Freezing one spin at a time: a lower bound for a 12-site piece of the triangular lattice in the Hubbard model

The sites, with one orbital each, lie on a triangular grid:

   1   2
 3   4   5       6   7
       8   9  10  11
        12

The 19 nearest-neighbour bonds are 1–2, 3–4–5, 6–7, 8–9–10–11, 1–3, 1–4, 2–4, 2–5, 4–8, 5–8, 5–9, 6–10, 6–11, 7–11, 8–12 and 9–12. The Hamiltonian is H = −t Σ hᵢⱼ + U Σ nᵢ↑nᵢ↓, where hᵢⱼ = Σσ (c†ᵢσ cⱼσ + h.c.) hops along a bond. Here t = −1 and U = 1, so energies are in units of |t|.

We bound E₀, the lowest energy of this finite lattice model with six electrons, from below using only 12×12 matrices.

Bounds are rounded outwards (lower ones down, upper ones up), unless marked “about”. Gaps and percentages come from the printed numbers.

The one-electron levels are −2.1293, −1.9216, −1.5496, −1.2621, −1, −0.7951, −0.2939, 0.2263, 0.4958, 2.0209, 2.6529 and 3.5556, so six free electrons close a shell below a gap of 0.2875. Minimizing the one-body part and the interaction separately gives about −11.201. From above, the best determinant found gives −10.3177 and a Lanczos vector of spin 0 over 48,400 determinants gives E₀ ≤ −10.4394, a correlation energy of 0.1217.

Every multiplet has a state with three electrons of each spin. Write H = H↑ + H↓, where H↑ has the up spins' one-body terms and half of the interaction. The down electrons don't move in H↑ (a Falicov–Kimball model), so its minimum is found by freezing them on three sites, raising those by 0.5, and filling the lowest three levels. H↓ has the same minimum. There are 220 patterns, in 175 symmetry classes, and all were bounded in interval arithmetic in <0.01 s. These are the lowest eight and the highest two. A bond is cut if just one of its ends holds a frozen electron.

frozen on | equivalent patterns | bonds cut | moving electrons there | energy ≥
{3, 6, 12} | 2 | 7 | 0.22 | −5.4600
{3, 6, 7} | 2 | 5 | 0.20 | −5.4486
{3, 6, 11} | 1 | 6 | 0.25 | −5.4434
{6, 7, 12} | 2 | 5 | 0.23 | −5.4409
{6, 7, 11} | 1 | 2 | 0.21 | −5.4383
{1, 3, 6} | 2 | 6 | 0.23 | −5.4376
{6, 11, 12} | 1 | 6 | 0.28 | −5.4361
{1, 3, 12} | 1 | 5 | 0.25 | −5.4345
{4, 8, 10} | 1 | 10 | 0.87 | −5.0877
{4, 9, 10} | 1 | 10 | 0.91 | −5.0816

With {3, 6, 12} frozen, the filled levels are −2.094, −1.849 and −1.517, and the next is −1.104. Before rounding, the filled levels add up to the table's first energy, so E₀ ≥ 2×(−5.4600) = −10.9200. That closes 37% of the distance from −11.201 to the upper bound and leaves 395% of the correlation energy.

Nothing yet makes the frozen and the moving electrons share one density, as the two spins do at Sᶻ = 0 in any multiplet. Adding Σ wᵢ(nᵢ↑ − nᵢ↓) to H↑ and subtracting it from H↓ leaves H unchanged, and keeps the halves mirror images. A moving electron now pays wᵢ and a frozen one −wᵢ. The table gives mean densities per spin and site for the pattern above, each rounded on its own, and tuned values of w, with w₁ = 0.

equivalent sites | frozen | moving | trial state | w
1 | 0 | 0.22 | 0.23 | 0
2 | 0 | 0.30 | 0.27 | 0.05
3 | 1 | 0.07 | 0.14 | −0.02
4 | 0 | 0.50 | 0.44 | 0.14
5 | 0 | 0.37 | 0.33 | 0.07
6, 11 | 1/2 | 0.13 | 0.15 | −0.02
7 | 0 | 0.18 | 0.22 | 0
8 | 0 | 0.33 | 0.31 | 0.06
9 | 0 | 0.31 | 0.31 | 0.07
10 | 0 | 0.36 | 0.32 | 0.08
12 | 1 | 0.08 | 0.13 | −0.03

lowest patterns now | bonds cut | filled levels' sum ≥ | Σw over the pattern | energy ≥
{1, 2, 4} | 5 | −5.0711 | 0.19 | −5.2611
{8, 9, 12} | 4 | −5.1563 | 0.1 | −5.2563
{1, 2, 3} | 4 | −5.2242 | 0.03 | −5.2542
{4, 5, 7} | 9 | −5.0434 | 0.21 | −5.2534
{4, 5, 10} | 10 | −4.9633 | 0.29 | −5.2533
{4, 5, 6} | 10 | −5.0626 | 0.19 | −5.2526

So E₀ ≥ 2×(−5.2611) = −10.5222, and the gap shrinks by 83%, to 68% of the correlation energy. For other U and electron numbers N the same steps give:

U | N | a lowest pattern at w = 0 | bonds cut | E₀ ≥ | with tuned w | E₀ ≤ (determinant)
−4 | 6 | {4, 5, 10} | 10 | −18.308 | −17.841 | −16.502
0.5 | 6 | {3, 6, 12} | 7 | −11.042 | −10.815 | −10.753
2 | 6 | {3, 6, 12} | 7 | −10.747 | −10.173 | −9.524
4 | 6 | {6, 7, 11} | 2 | −10.634 | −9.904 | −8.815
8 | 6 | {6, 7, 11} | 2 | −10.568 | −9.739 | −8.657
16 | 6 | {6, 7, 11} | 2 | −10.528 | −9.653 | −8.657
1 | 2 | {3} | 2 | −4.258 | −4.131 | −4.086
1 | 4 | {6, 7} | 3 | −8.046 | −7.783 | −7.660
1 | 8 | {6, 7, 11, 12} | 4 | −13.084 | −12.613 | −12.268
1 | 10 | {2, 3, 7, 9, 12} | 11 | −14.406 | −13.986 | −13.577
1 | 12 | {2, 3, 5, 7, 10, 12} | 14 | −15.131 | −14.423 | −14.168